Which orbitals give the best lower bound from a few operators: 6 electrons in 5 orbitals of [CH₃CH₂···H···H]⁻ with H1 1.49 Å from C2 and 0.89 Å from H9

The reacting complex [CH₃CH₂···H···H]⁻, with H1 1.49 Å from C2 and 0.89 Å from H9, in a straight line. Bond lengths in Å: C2–H4 1.09. We keep 6 electrons in 5 localized RHF/6-31G* orbitals, and freeze the other 14. Filled in the mean field: 1 = σ(C2–H4), 2 = σ(H1–C2), 3 = σ(H1–H9). Empty: 4 = σ*(C2–H4), 5 = σ*(C2–H1–H9).

Let a_p and b_p remove an up and a down electron from orbital p, and E_pq = a_p†a_q + b_p†b_q. Then H = Σ h_pq E_pq + ½ Σ (pq|rs) (E_pq E_rs − δ_qr E_ps) is defined by these rounded integrals, with h_pq = h_qp and (pq|rs) = (qp|rs) = (rs|pq). Any others are set to zero. That can drop small repulsion integrals, apart from their mean field, which we add to h. With that and the rounding, this H is only a model of the active space. Energies are in millihartree.
h11 = −2281, h22 = −2166, h33 = −1815, h44 = −1455, h55 = −1410, h12 = −149, h13 = 10, h14 = −206, h15 = −50, h23 = −194, h24 = −55, h25 = −65, h35 = 206, h45 = −24
(11|11) = 677, (11|22) = 411, (11|33) = 206, (11|44) = 627, (11|55) = 301, (22|22) = 586, (22|33) = 321, (22|44) = 440, (22|55) = 470, (33|33) = 587, (33|44) = 211, (33|55) = 523, (44|44) = 633, (44|55) = 319, (55|55) = 614
(12|12) = 23, (14|14) = 152, (15|15) = 8, (23|23) = 19, (24|24) = 27, (25|25) = 97, (35|35) = 121, (45|45) = 10
(11|12) = 16, (11|14) = −10, (11|15) = 7, (11|23) = −4, (11|24) = 29, (11|25) = 85, (11|34) = −4, (11|35) = −47, (11|45) = 4, (22|12) = 29, (22|13) = −5, (22|14) = 95, (22|15) = 16, (22|23) = 24, (22|24) = 6, (22|25) = 62, (22|35) = −90, (22|45) = 3, (33|12) = 11, (33|13) = −7, (33|14) = 22, (33|15) = 8, (33|23) = 22, (33|25) = −96, (33|34) = 6, (33|35) = 40, (33|45) = 7, (44|12) = 12, (44|14) = 7, (44|15) = 5, (44|23) = −5, (44|24) = 19, (44|25) = 97, (44|34) = −3, (44|35) = −51, (55|12) = 18, (55|13) = −8, (55|14) = 59, (55|15) = 13, (55|23) = 47, (55|24) = 2, (55|25) = −71, (55|34) = 3, (55|35) = −65, (55|45) = 5
(12|13) = −3, (12|14) = 10, (12|15) = 13, (12|23) = 2, (12|24) = 20, (12|25) = 4, (12|34) = −2, (12|35) = −4, (12|45) = 12, (13|14) = −2, (13|15) = −2, (13|24) = −2, (13|25) = 2, (13|45) = −2, (14|15) = 3, (14|23) = −3, (14|24) = −6, (14|25) = 35, (14|35) = −14, (14|45) = −2, (15|23) = 2, (15|24) = 11, (15|34) = −2, (15|35) = −4, (15|45) = 8, (23|25) = −26, (23|35) = −38, (24|25) = 2, (24|34) = −3, (24|45) = 15, (25|35) = 9, (25|45) = −3, (34|35) = 3, (34|45) = −2, (35|45) = 2

E₀ is the lowest energy of this finite-basis H for 6 electrons with total spin 0. ⟨H⟩ is linear in the moments γ_pq = ⟨E_pq⟩ and Γ(pq|rs) = ⟨E_pq E_rs⟩ − δ_qr γ_ps, the spin-free one- and two-electron reduced density matrices (RDMs). As H is real, we can take the state to be real, with γ_pq = γ_qp and Γ(pq|rs) = Γ(rs|pq) = Γ(qp|sr). Minimizing ⟨H⟩ over all values of the moments that meet a chosen set of necessary conditions is a semidefinite program, and gives a lower bound (the variational 2-RDM method, or bootstrap).

Our operators are the excitations E_pq, the triplet excitations M_pq = √6 b_p†a_q, the singlet pairs S_pq = b_q a_p + b_p a_q, the triplet pairs T_pq = √6 a_q a_p, the hole pairs S† and T†, and c_p = √2 a_p and c†. The square roots only clear fractions. Averaging a state over all directions of its spin leaves γ and Γ unchanged, so we always do so, for trial states too. Then γ and Γ determine the averages of our operators' products. Normal ordering gives
⟨E_pq†E_rs⟩ = δ_pr γ_qs + Γ(qp|rs)
⟨S_pq†S_rs⟩ = Γ(pr|qs) + Γ(ps|qr)
For holes, add 2δ_pq w_rs + 2δ_rs w_pq − δ_ps w_rq − δ_rq w_ps to each Γ(pq|rs), where w = δ − γ.

The N-representability conditions that we impose are:
- Sum rules, two for the number of electrons and one for the total spin: Σ γ_pp = 6, Σ_r Γ(pq|rr) = 5γ_pq and Σ_r Γ(pr|rq) = −γ_pq.
- Box bounds: 0 ≤ γ_pp ≤ 2, 0 ≤ Γ(pp|qq) ≤ 4, and any other γ is within ±1 and Γ within ±2.
- ⟨A†A⟩ ≥ 0 for each single operator A above.
- The square O†O has ⟨O†O⟩ ≥ 0 for every real combination O of the operators in a chosen basis, so that their moment matrix ⟨A†B⟩ is positive semidefinite. It has a block for each type of operator, and the constant 1 counts as type E. Complete blocks give the P (S, T), Q (S†, T†) and G (E, M) conditions.

This H is small enough to diagonalize, so we do that first. To make a trial state, we take the main kets of the exact lowest state, and optimize and round their amplitudes. This trial state, which we don't normalize, gives an upper bound. In its kets, pq creates the singlet pair a_p†b_q† + a_q†b_p†, and pp creates a_p†b_p†.
ψ = 500|11 22 33⟩ − 43|22 33 44⟩ − 36|11 22 55⟩ − 27|11 33 55⟩ − 10|14 25 33⟩ − 8|11 33 44⟩ − 5|15 24 33⟩ − 4|12 33 44⟩ − 3|11 22 35⟩ − 3|11 25 33⟩ + 3|14 22 35⟩ + 3|22 44 55⟩ + 3|33 44 55⟩ − 2|11 23 44⟩ − |14 33 55⟩
Its energy is U ≈ −7036.123, and its correlation energy, counted from its first ket, is 30. The orbitals hold 1.98, 1.99, 1.99, 0.02 and 0.02 electrons. By the gap we mean U minus the lower bound, and by a gain or loss a rise or fall of the lower bound. We also solve with complete blocks beforehand, and use that bound and E₀ to judge our progress and decide when to stop.

We start with these operators in the basis:
Complete blocks: M, T†
The bound is then −7082.5.

A complete block is the same condition in any orbitals, but a few operators are not, and nor are the box bounds. We add up to 15 operators in these orbitals, and then start again in delocalized orbitals that span the same space. To set that budget, we made a first run in each set of orbitals, not shown here. Each could go past 15 operators while its gap was still large, but had to stop once it had 27 or more. They added 15 and 28 respectively. We took the smallest number, but at least 15. At each step we look for single operators or small groups that would rule out the current minimizer, and shortlist them, mainly by cheap estimates that use ψ. We try each candidate by solving again, and keep the one that raises the bound most per operator. Those that we show or work through are picked afterwards: the winner, and a sample that favours large gains and violations. Choices are made before rounding, and ties or very near ties are broken arbitrarily. Gains, losses and computed bounds follow from the rounded gaps, so a very small gain or loss shows as zero. Moments, matrix entries, weights and other diagnostics are each rounded from unrounded values, so they can disagree in the last digits, or show as zero when small. Numbers are computed in floating point unless they are called proved. Proved bounds are rounded outwards, and the windows between them come from the printed numbers, as do percentages. By the minimizer we mean the optimal moments, taken near their analytic centre if they aren't unique.

The dual solution is a certificate: it writes ⟨H⟩ as the bound plus nonnegative terms, such as weighted squares. A term's slack is its value in ψ, so the slacks add up to the gap and show where the bound, or ψ, falls short. In a tight certificate, an operator's square can therefore have a large weight only if the operator nearly annihilates ψ. A certificate's split into squares isn't unique, so squares that we quote in different places can come from different splits. If a square averages to −v at the minimizer, forcing it up to zero should raise the bound by about kv²/2, where k is its stiffness. A new operator often gains more than that, since it allows other squares too. One extra solve gives the stiffness of every square: 1/k = gᵀ(∇²Φ)⁻¹g, where g is the gradient of that average with respect to the independent moments, and Φ = −μ Σ log det is the interior-point solver's barrier, summed over the blocks and scalar inequalities, at the central path's point with μ = gap/200.

Step 1. The gap is 46.4. We try 22 candidates, and show 10.
Terms with most slack, taking at most one from each block: the square of M35 + 0.92 M14 − 0.48 M15 + 0.29 M11 + … with weight 54 has 10; the square of S33† with weight 120 has 2.5.
(a) The minimizer has Γ(33|33) = 1.848 (1.99 in ψ), Γ(35|35) = −0.34 (−0.14 in ψ; coefficient 121 in ⟨H⟩, counting every term with this moment), γ33 = 1.924, γ55 = 0.10 and Γ(55|55) = 0.06. For O = S33† + 0.2 S55†,
⟨O†O⟩ = [4 − 4γ33 + 2Γ(33|33)] + 0.04[4 − 4γ55 + 2Γ(55|55)] + 0.8Γ(35|35) = 0.000 + 0.149 − 0.272 = −0.123, against 0.065 in ψ.
Adding S33† and S55† would give the enlarged matrix the lowest eigenvalue −0.12, whose eigenvector's square has stiffness 1300, which suggests a gain of 9.4. They gain 15.9.
(b) The minimizer has Γ(11|11) = 1.866 (1.98 in ψ), Γ(14|14) = −0.35 (−0.17 in ψ; coefficient 152 in ⟨H⟩), γ11 = 1.933, γ44 = 0.09 and Γ(44|44) = 0.02. For O = S11† + 0.2 S44†,
⟨O†O⟩ = [4 − 4γ11 + 2Γ(11|11)] + 0.04[4 − 4γ44 + 2Γ(44|44)] + 0.8Γ(14|14) = 0.000 + 0.147 − 0.280 = −0.133, against 0.051 in ψ.
Adding S11† and S44† would give eigenvalue −0.13 and stiffness 1600, so we expect 14. They gain 12.1.
Gains from other candidates: E14, E25 and E41 → 7.6; S11 and S44 → 3.4; S22† and S33† → 1.8; S22†, S33† and S55† → 19.4; S23† and S35† → 1.6; S25† and S35† → 3.1; S33† and S35† → 4.5; S35† and S55† → 1.0.
We keep S33† and S55†. To see why S33† and S55† go together, note that S33†|11 22 55⟩ = S55†|11 22 33⟩. These kets have amplitudes −36 and 500 in ψ, so they cancel in S33† + 0.072 S55†. Its square averages to 0.00001 in ψ, against 0.021 for S33† alone. The new certificate has S55† in the square of S33† + 0.1 S55†, with weight 239, and its cross terms with S55† supply 97 of the coefficient 121 of Γ(35|35) in ⟨H⟩.

Step 2. The gap is 30.5. We try 22 candidates, and show 7.
Slack in each block or other part of the certificate, leaving out any that rounds to zero: single operators 1.0, M 25.8, S† 0.8, T† 2.9.
Terms with most slack: the square of M15 − 0.33 M12 + 0.27 M24 − 0.15 M45 + … with weight 129 has 8; the square of T24† − 0.85 T15† − 0.81 T12† − 0.39 T34† + … with weight 20 has 2.2.
The off-diagonal moments that lower the minimizer's energy most, relative to ψ, are Γ(14|25) = −0.32 (−0.06 in ψ; coefficient 70 in ⟨H⟩), γ14 = 0.04 (0.00 in ψ; coefficient −412 in ⟨H⟩) and Γ(14|14) = −0.28 (−0.17 in ψ; coefficient 152 in ⟨H⟩).
add | lowest eigenvector of the enlarged matrix | eigenvalue −v | eigenvector's square in ψ | k | kv²/2 | gain
E14, E25, E41 | 0.8 E25 + 0.6 E14 + 0.2 E41 | −0.068 | 0.043 | 2000 | 4.6 | 7.5
S11, S35, S44 | S44 − 0.2 S35 + 0.1 S11 | −0.031 | 0.016 | 790 | 0.4 | 0.6
S11, S44 | S44 + 0.1 S11 | −0.028 | 0.016 | 650 | 0.3 | 0.5
S14† | 0.7 S14† + 0.7 S33† + 0.07 S55† | −0.0066 | 0.0028 | 2100 | <0.1 | 0.1
S22† | 0.7 S22† + 0.7 S33† + 0.2 S55† | −0.094 | 0.020 | 1000 | 4.4 | 3.5
S23† | 0.7 S33† + 0.7 S23† + 0.08 S55† | −0.0072 | 0.0042 | 5400 | 0.1 | 0.3
S25† | 0.7 S25† − 0.7 S33† − 0.09 S55† | −0.047 | 0.0068 | 1700 | 1.9 | 2.7
We keep S22†, which puts a singlet pair into σ(H1–C2). Since S22† puts an electron into the nearly full σ(H1–C2), it nearly annihilates ψ, and its square averages to only 0.013 there. The new certificate has S22† in the square of S22† + 0.57 S33† + 0.16 S55†, with weight 60, and its cross terms with S22† supply 39 of the coefficient 97 of Γ(25|25) in ⟨H⟩.

Step 3. The gap is 26.98. We try 22 candidates, and show 10.
(a) The minimizer has Γ(14|25) = −0.32 (−0.06 in ψ; coefficient 70 in ⟨H⟩). For A = E14, B = E25, C = E41 and D = E52,
⟨A†A⟩ = γ44 + Γ(14|41) = 0.04
⟨A†B⟩ = Γ(14|52) = −0.01, ⟨B†B⟩ = γ55 + Γ(25|52) = 0.02
⟨A†C⟩ = Γ(14|14) = −0.28, ⟨B†C⟩ = Γ(14|25) = −0.32, ⟨C†C⟩ = γ11 + Γ(14|41) = 1.95
⟨A†D⟩ = Γ(14|25) = −0.32, ⟨B†D⟩ = Γ(25|25) = −0.22, ⟨C†D⟩ = Γ(14|52) = −0.01, ⟨D†D⟩ = γ22 + Γ(25|52) = 1.94
So O = A + B + 0.3C + 0.3D has ⟨O†O⟩ = −0.30, against 0.16 in ψ.
Adding E14, E25, E41 and E52 would give eigenvalue −0.14 and stiffness 730, so we expect 7.2. They gain 9.98.
(b) The minimizer has Γ(33|35) = −0.035 (−0.012 in ψ; coefficient 80 in ⟨H⟩) and γ55 = 0.050 (0.018 in ψ). For A = S35† and B = S33†,
⟨A†A⟩ = 2 − γ33 − γ55 + Γ(33|55) + Γ(35|53) = 0
⟨A†B⟩ = −2γ35 + 2Γ(33|35) = −0.029, ⟨B†B⟩ = 4 − 4γ33 + 2Γ(33|33) = 0.032
So O = A + 0.6B has ⟨O†O⟩ = −0.023, against 0.0058 in ψ.
Adding S35† would give eigenvalue −0.024 and stiffness 2000, so we expect 0.58. It gains 1.27.
(c) The minimizer has Γ(11|11) = 1.930 (1.98 in ψ), Γ(14|14) = −0.28 (−0.17 in ψ; coefficient 152 in ⟨H⟩), γ11 = 1.960, γ44 = 0.05 and Γ(44|44) = 0.03. For O = S11† + 0.1 S44†,
⟨O†O⟩ = [4 − 4γ11 + 2Γ(11|11)] + 0.01[4 − 4γ44 + 2Γ(44|44)] + 0.4Γ(14|14) = 0.020 + 0.039 − 0.112 = −0.053, against 0.0008 in ψ.
Adding S11† and S44† would give eigenvalue −0.066 and stiffness 1100, so we expect 2.4. They gain 2.84, and separately they gain 0.06 and 0.23.
Gains from other candidates: E14, E25 and E41 → 7.44; E14 and E52 → 0.16; E25, E41 and E52 → 4.42; S11, S22, S44 and S55 → 0.95; S11† and S14† → 0.65; S14† → 0.11; S23† → 1.13.
We keep E14, E25, E41 and E52. Note that E14|22 33 44⟩ = E41|11 22 33⟩. These kets have amplitudes −43 and 500 in ψ, so they cancel in E14 + 0.086 E41. Its square averages to 0.0022 in ψ, against 0.017 for E14 alone. The new certificate has E41 in the square of E25 + 0.87 E14 + 0.13 E41 + 0.1 E52, with weight 112, and its cross terms with E41 supply 28 of the coefficient 70 of Γ(14|25) in ⟨H⟩.

Step 4. The gap is 17.00. We try 38 candidates, and show 6.
Slack by part: single operators 0.7, E 0.3, M 13.7, S† 0.9, T† 1.4.
Terms with most slack: the square of M54 − 0.86 M24 + 0.46 M21 + 0.43 M14 + … with weight 61 has 3.6; the square of T15† + 0.92 T13† + 0.86 T24† + 0.82 T34† + … with weight 13 has 1.0; the square of S33† + 0.33 S22† + 0.12 S55† with weight 187 has 0.9.
Off the diagonal, the energy is lowered most by Γ(14|14) = −0.26 (−0.17 in ψ; coefficient 152 in ⟨H⟩), γ35 = −0.036 (−0.011 in ψ; coefficient 412 in ⟨H⟩), Γ(25|25) = −0.18 (−0.11 in ψ; coefficient 97 in ⟨H⟩) and Γ(14|35) = 0.25 (0.02 in ψ; coefficient −28 in ⟨H⟩).
add | eigenvector | −v | in ψ | k | kv²/2 | gain
E35 | 0.7 E35 − 0.7 E14 − 0.2 E41 + 0.2 E25 + … | −0.037 | 0.034 | 1600 | 1.1 | 1.92
E35, E53 | 0.7 E14 − 0.7 E35 + 0.2 E41 − 0.1 E53 + … | −0.081 | 0.040 | 610 | 2.0 | 3.79
E53 | E14 + 0.1 E41 − 0.1 E53 − 0.06 E25 + … | −0.030 | 0.031 | 2100 | 0.95 | 1.98
S11, S22, S44 | S44 + 0.1 S11 + 0.06 S22 | −0.033 | 0.017 | 1000 | 0.54 | 1.26
S11†, S44† | 0.9 S11† + 0.5 S22† + 0.1 S44† + 0.05 S55† + … | −0.088 | 0.017 | 860 | 3.3 | 3.01
S35† | 0.7 S35† + 0.7 S33† − 0.2 S22† + 0.03 S55† | −0.029 | 0.0003 | 2300 | 1.0 | 1.38
We keep E53, which moves an electron from σ(H1–H9) to σ*(C2–H1–H9).

In tables, O combines the new operators, and perhaps some already in the basis, so that its square has a negative average at the minimizer.

Steps 5 to 7, showing only what we keep:
step | gap | add | O | ⟨O†O⟩ | in ψ | gain
5 | 15.02 | S11†, S44† | S11† + 0.1 S44† | −0.064 | 0.0008 | 3.73
6 | 11.29 | E11, E33, E44, E55 | E44 − 0.8 E55 + 0.6 E11 − 0.6 E33 | −0.055 | 0.015 | 5.47
7 | 5.82 | E35 | E35 − 0.9 E14 − 0.1 E41 + 0.1 E53 | −0.033 | 0.0026 | 1.11

With 15 operators added, the bound is −7040.83 and the gap is 4.71.

The sum-of-squares certificate for the conditions that we chose, rounded to rational numbers and verified in exact arithmetic, proves E₀ ≥ −7040.84. These are some of its main squares:
weight | operator | slack
428 | E14 + 0.15 E25 + 0.1 E41 − 0.05 E35 + … | 0.27
97 | E25 + 0.96 E44 + 0.8 E11 − 0.79 E55 + … | 0.99
96 | M14 + 0.31 M11 + 0.14 M44 − 0.09 M41 + … | 0.34
Since E14 puts an electron into the nearly full σ(C2–H4), it nearly annihilates ψ, and its square averages to only 0.017 there.

With the trial state, we have proved −7040.84 ≤ E₀ ≤ −7036.12, a window of 4.72, or 16% of ψ's correlation energy. Our earlier diagonalization gave E₀ ≈ −7036.34, so the lower bound is off by 4.50 and the upper by 0.22.

Now take delocalized orbitals. In terms of the first set of orbitals χ, they are:
1 = σ(C2–H4) + σ(H1–C2) ≈ 0.86χ1 + 0.41χ2 + 0.29χ3
2 = σ(C2–H4) − σ(H1–C2) − σ(H1–H9) ≈ 0.48χ1 − 0.50χ2 − 0.72χ3
3 = σ(H1–C2) − σ(H1–H9) ≈ −0.15χ1 + 0.76χ2 − 0.64χ3
4 = σ*(C2–H4) ≈ χ4 + 0.09χ5
5 = σ*(C2–H1–H9) ≈ −0.09χ4 + χ5
The integrals are rounded afresh, so E₀ may change a little:
h11 = −2370, h22 = −2087, h33 = −1804, h44 = −1458, h55 = −1406, h12 = −5, h13 = −136, h14 = −199, h15 = 9, h23 = 143, h24 = −86, h25 = −131, h34 = −27, h35 = −171, h45 = −20
(11|11) = 573, (11|22) = 386, (11|33) = 368, (11|44) = 568, (11|55) = 369, (22|22) = 439, (22|33) = 395, (22|44) = 359, (22|55) = 487, (33|33) = 417, (33|44) = 354, (33|55) = 436, (44|44) = 628, (44|55) = 325, (55|55) = 607
(12|12) = 102, (13|13) = 44, (14|14) = 115, (15|15) = 31, (23|23) = 107, (24|24) = 43, (25|25) = 98, (34|34) = 24, (35|35) = 96, (45|45) = 16
(11|12) = 90, (11|13) = 38, (11|14) = 30, (11|15) = 21, (11|23) = −83, (11|24) = −5, (11|25) = 19, (11|34) = 35, (11|35) = 80, (11|45) = −7, (22|12) = −44, (22|13) = 9, (22|14) = 23, (22|15) = −23, (22|23) = 16, (22|24) = 16, (22|25) = 48, (22|34) = −6, (22|35) = −2, (22|45) = 13, (33|12) = −40, (33|13) = 33, (33|14) = 56, (33|15) = 11, (33|23) = −6, (33|24) = 28, (33|25) = −12, (33|34) = −10, (33|35) = 17, (33|45) = 9, (44|12) = 122, (44|13) = 27, (44|14) = 17, (44|15) = 29, (44|23) = −108, (44|24) = −6, (44|25) = −7, (44|34) = 27, (44|35) = 101, (44|45) = −27, (55|12) = −100, (55|13) = 24, (55|14) = 48, (55|15) = −42, (55|23) = 33, (55|24) = 34, (55|25) = 84, (55|34) = −13, (55|35) = −12, (55|45) = 30
(12|13) = −14, (12|14) = −20, (12|15) = 22, (12|23) = −48, (12|24) = −19, (12|25) = −33, (12|34) = 14, (12|35) = 34, (12|45) = −24, (13|14) = 35, (13|15) = 9, (13|23) = −38, (13|24) = 14, (13|25) = 12, (13|34) = 8, (13|35) = 39, (13|45) = 7, (14|15) = 7, (14|23) = −16, (14|24) = 59, (14|25) = −14, (14|34) = −12, (14|35) = 32, (14|45) = 7, (15|23) = −5, (15|24) = −8, (15|25) = −43, (15|34) = 8, (15|35) = 5, (23|24) = −14, (23|25) = −9, (23|34) = −4, (23|35) = −90, (23|45) = 21, (24|34) = −21, (24|35) = 22, (24|45) = −3, (25|34) = 10, (25|35) = 14, (25|45) = 13, (34|35) = 3, (34|45) = 9, (35|45) = −16

As before, we first diagonalize H, solve with complete blocks, and make a trial state:
ψ = 500|11 22 33⟩ − 31|11 22 55⟩ − 31|22 33 44⟩ − 27|11 33 55⟩ + 17|12 33 44⟩ − 13|11 33 44⟩ − 11|12 33 55⟩ − 8|11 22 44⟩ − 7|11 23 44⟩ − 7|22 33 55⟩ + 5|11 23 55⟩ − 5|13 22 44⟩ − 5|14 22 35⟩ + 4|11 23 45⟩ + 4|11 25 33⟩ + 4|13 22 45⟩ − 3|11 24 35⟩ − 3|12 33 45⟩ + 3|33 44 55⟩ − 2|15 22 33⟩ − 2|22 33 45⟩ + 2|22 44 55⟩ − |14 23 55⟩
Its energy is U ≈ −7033.385, and its correlation energy, counted from its first ket, is 30. The orbitals hold 1.99, 1.99, 1.99, 0.02 and 0.02 electrons, each rounded separately.

With the same starting basis, the bound is −7122.3.

Step 1. The gap is 88.9. We try 22 candidates, and show 7.
Slack by part: single operators 1, M 86, T† 2.
Off the diagonal, the energy is lowered most by Γ(14|14) = −0.44 (−0.12 in ψ; coefficient 115 in ⟨H⟩), Γ(12|44) = −0.15 (−0.01 in ψ; coefficient 244 in ⟨H⟩) and Γ(14|24) = −0.32 (−0.07 in ψ; coefficient 118 in ⟨H⟩).
add | eigenvector | −v | in ψ | k | kv²/2 | gain
E14, E24, E41 | 0.7 E24 + 0.7 E14 + 0.3 E41 | −0.11 | 0.10 | 1300 | 7.9 | 13.9
E21, E44, E55 | 0.6 E21 + 0.6 E44 − 0.6 E55 | −0.15 | 0.013 | 510 | 5.7 | 11.4
S14, S24 | 0.7 S14 + 0.7 S24 | −0.14 | 0.004 | 720 | 7.1 | 15.5
S14†, S24† | 0.7 S14† + 0.7 S24† | −0.23 | 0.003 | 410 | 11 | 27.4
S14†, S25† | 0.7 S14† − 0.7 S25† | −0.087 | 0.0027 | 1200 | 4.5 | 11.0
S15†, S25† | 0.8 S25† − 0.6 S15† | −0.16 | 0.001 | 710 | 9.1 | 17.5
S22†, S33†, S55† | 0.8 S33† + 0.6 S22† + 0.3 S55† | −0.36 | 0.16 | 300 | 19 | 24.3
We keep S14† and S24†.

Step 2. The gap is 61.5. We try 22 candidates, and show 7.
Slack by part: single operators 1, M 58, S† 1, T† 2.
Terms with most slack: the square of M14 + 0.59 M24 − 0.48 M35 − 0.44 M15 + … with weight 53 has 18.
(a) The minimizer has γ55 = 0.15 (0.02 in ψ) and γ44 = 0.14 (0.02 in ψ). For A = S35† and B = S14†,
⟨A†A⟩ = 2 − γ33 − γ55 + Γ(33|55) + Γ(35|53) = 0.018
⟨A†B⟩ = Γ(13|45) + Γ(15|43) = −0.036, ⟨B†B⟩ = 2 − γ11 − γ44 + Γ(11|44) + Γ(14|41) = 0.036
So O = A + 0.8B has ⟨O†O⟩ = −0.017, against 0.0040 in ψ.
Adding S35† would give eigenvalue −0.035 and stiffness 2900, so we expect 1.8. It gains 4.6.
(b) The minimizer has γ44 = 0.14 (0.02 in ψ). For A = S14†, B = S24† and C = S34†,
⟨A†A⟩ = 2 − γ11 − γ44 + Γ(11|44) + Γ(14|41) = 0.04
⟨A†B⟩ = −γ12 + Γ(12|44) + Γ(14|42) = −0.057, ⟨B†B⟩ = 2 − γ22 − γ44 + Γ(22|44) + Γ(24|42) = 0.09
⟨A†C⟩ = −γ13 + Γ(13|44) + Γ(14|43) = 0.031, ⟨B†C⟩ = −γ23 + Γ(23|44) + Γ(24|43) = 0.084, ⟨C†C⟩ = 2 − γ33 − γ44 + Γ(33|44) + Γ(34|43) = 0.08
So O = A + B − 0.9C has ⟨O†O⟩ = −0.13, against 0.010 in ψ.
Adding S34† would give eigenvalue −0.046 and stiffness 970, so we expect 1.0. It gains 3.7.
(c) The minimizer has Γ(35|35) = −0.36 (−0.12 in ψ; coefficient 96 in ⟨H⟩), Γ(33|33) = 1.85 (1.99 in ψ), Γ(23|23) = −0.06 (0.01 in ψ; coefficient 107 in ⟨H⟩), γ22 = 1.90, γ33 = 1.905, γ55 = 0.15, Γ(22|22) = 1.86, Γ(25|25) = −0.31 and Γ(55|55) = 0.10. For O = S33† + 0.8 S22† + 0.3 S55†,
⟨O†O⟩ = [4 − 4γ33 + 2Γ(33|33)] + 0.64[4 − 4γ22 + 2Γ(22|22)] + 0.09[4 − 4γ55 + 2Γ(55|55)] + 3.2Γ(23|23) + 1.2Γ(35|35) + 0.96Γ(25|25) = 0.08 + 0.08 + 0.32 − 0.19 − 0.43 − 0.30 = −0.44, against 0.16 in ψ.
Adding S22†, S33† and S55† would give eigenvalue −0.25 and stiffness 380, so we expect 12. They gain 16.4, and separately they gain 0.0, 0.8 and 0.0.
Gains from other candidates: E12, E44 and E55 → 3.2; S13† → 1.4; S25† → 4.8; S33† → 0.8.
We keep S22†, S33† and S55†. The new certificate has S55† in the square of S33† + 0.73 S22† + 0.22 S55† + 0.08 S14† + …, with weight 71, and its cross terms with S55† supply 61 of the coefficient 96 of Γ(35|35) in ⟨H⟩.

Step 3. The gap is 45.1. We try 23 candidates, and show 10.
Slack by part: single operators 0.6, M 36.5, S† 4.8, T† 3.2.
Terms with most slack: the square of M15 − 0.99 M14 − 0.75 M24 + 0.61 M34 + … with weight 41 has 11; the square of S33† + 0.73 S22† + 0.22 S55† − 0.08 S24† + … with weight 71 has 4.0.
Off the diagonal, the energy is lowered most by Γ(14|35) = −0.28 (−0.06 in ψ; coefficient 64 in ⟨H⟩), Γ(14|14) = −0.24 (−0.12 in ψ; coefficient 115 in ⟨H⟩), Γ(25|25) = −0.23 (−0.11 in ψ; coefficient 98 in ⟨H⟩) and Γ(35|35) = −0.24 (−0.12 in ψ; coefficient 96 in ⟨H⟩).
add | eigenvector | −v | in ψ | k | kv²/2 | gain
E14, E35, E41 | 0.8 E35 + 0.6 E14 + 0.2 E41 | −0.032 | 0.043 | 1100 | 0.6 | 0.9
E21, E44, E55 | 0.7 E44 − 0.6 E55 + 0.5 E21 | −0.025 | 0.015 | 1500 | 0.5 | 1.0
S11, S22, S44 | S44 + 0.1 S11 + 0.07 S22 | −0.019 | 0.034 | 500 | 0.1 | 0.1
S25, S35 | 0.8 S25 + 0.6 S35 | −0.0061 | 0.0084 | 1200 | <0.1 | 0.0
S11† | 0.6 S11† + 0.5 S22† + 0.5 S33† + 0.2 S55† + … | −0.078 | 0.047 | 700 | 2.1 | 3.1
S11†, S44† | 0.7 S11† + 0.5 S22† + 0.5 S33† + 0.2 S55† + … | −0.16 | 0.055 | 360 | 4.6 | 7.3
S12† | 0.7 S12† − 0.5 S22† − 0.5 S33† − 0.2 S55† + … | −0.062 | 0.041 | 1200 | 2.3 | 4.8
S23† | 0.7 S23† + 0.5 S33† + 0.5 S22† + 0.2 S55† + … | −0.044 | 0.032 | 1600 | 1.5 | 3.9
S25† | 0.7 S25† − 0.6 S33† − 0.3 S14† − 0.2 S22† + … | −0.045 | 0.0072 | 1300 | 1.3 | 4.5
S34† | 0.6 S34† − 0.6 S14† − 0.6 S24† − 0.06 S33† + … | −0.032 | 0.0039 | 1500 | 0.8 | 2.3
We keep S12†.

Steps 4 to 8, showing only what we keep:
step | gap | add | O | ⟨O†O⟩ | in ψ | gain
4 | 40.3 | S23† | S23† + 0.8 S33† + 0.2 S55† | −0.051 | 0.079 | 5.5
5 | 34.8 | S11†, S44† | S11† + 0.8 S22† + 0.2 S44† + 0.1 S55† | −0.11 | 0.062 | 7.8
6 | 27.02 | E14, E35, E41, E53 | E35 + 0.9 E14 + 0.3 E41 + 0.3 E53 | −0.22 | 0.19 | 7.28
7 | 19.74 | E42 | E35 + 0.1 E42 + 0.1 E53 | −0.016 | 0.017 | 3.14
8 | 16.60 | S34† | S34† − 0.9 S14† − 0.9 S24† | −0.045 | 0.010 | 1.65

With 15 operators added, the bound is −7048.34 and the gap is 14.95.

The sum-of-squares certificate for the conditions that we chose, rounded to rational numbers and verified in exact arithmetic, proves E₀ ≥ −7048.34. These are some of its main squares:
weight | operator | slack
235 | S12† − 0.35 S22† + 0.35 S11† − 0.24 S23† + … | 1.1
110 | S22† + 0.82 S11† + 0.47 S33† + 0.23 S23† + … | 1.0
99 | E35 + 0.83 E14 + 0.11 E53 + 0.11 E41 + … | 0.7
Note that E35|11 22 55⟩ = E53|11 22 33⟩. These kets have amplitudes −31 and 500 in ψ, so they cancel in E35 + 0.062 E53. Its square averages to 0.0026 in ψ, against 0.010 for E35 alone.

With the trial state, we have proved −7048.34 ≤ E₀ ≤ −7033.38, a window of 14.96, or 50% of ψ's correlation energy. Our earlier diagonalization gave E₀ ≈ −7033.57, so the lower bound is off by 14.77 and the upper by 0.19.

Each set of orbitals has its own trial state, and complete blocks would leave them gaps of 1.356 and 1.330. So to compare them, we give how far each gap is above that:
operators added, at most | localized orbitals | delocalized orbitals
0 | 45.0 | 87.6
3 | 25.62 | 60.2
6 | 25.62 | 39.0
9 | 13.66 | 25.69
12 | 9.93 | 25.69
15 | 3.35 | 13.62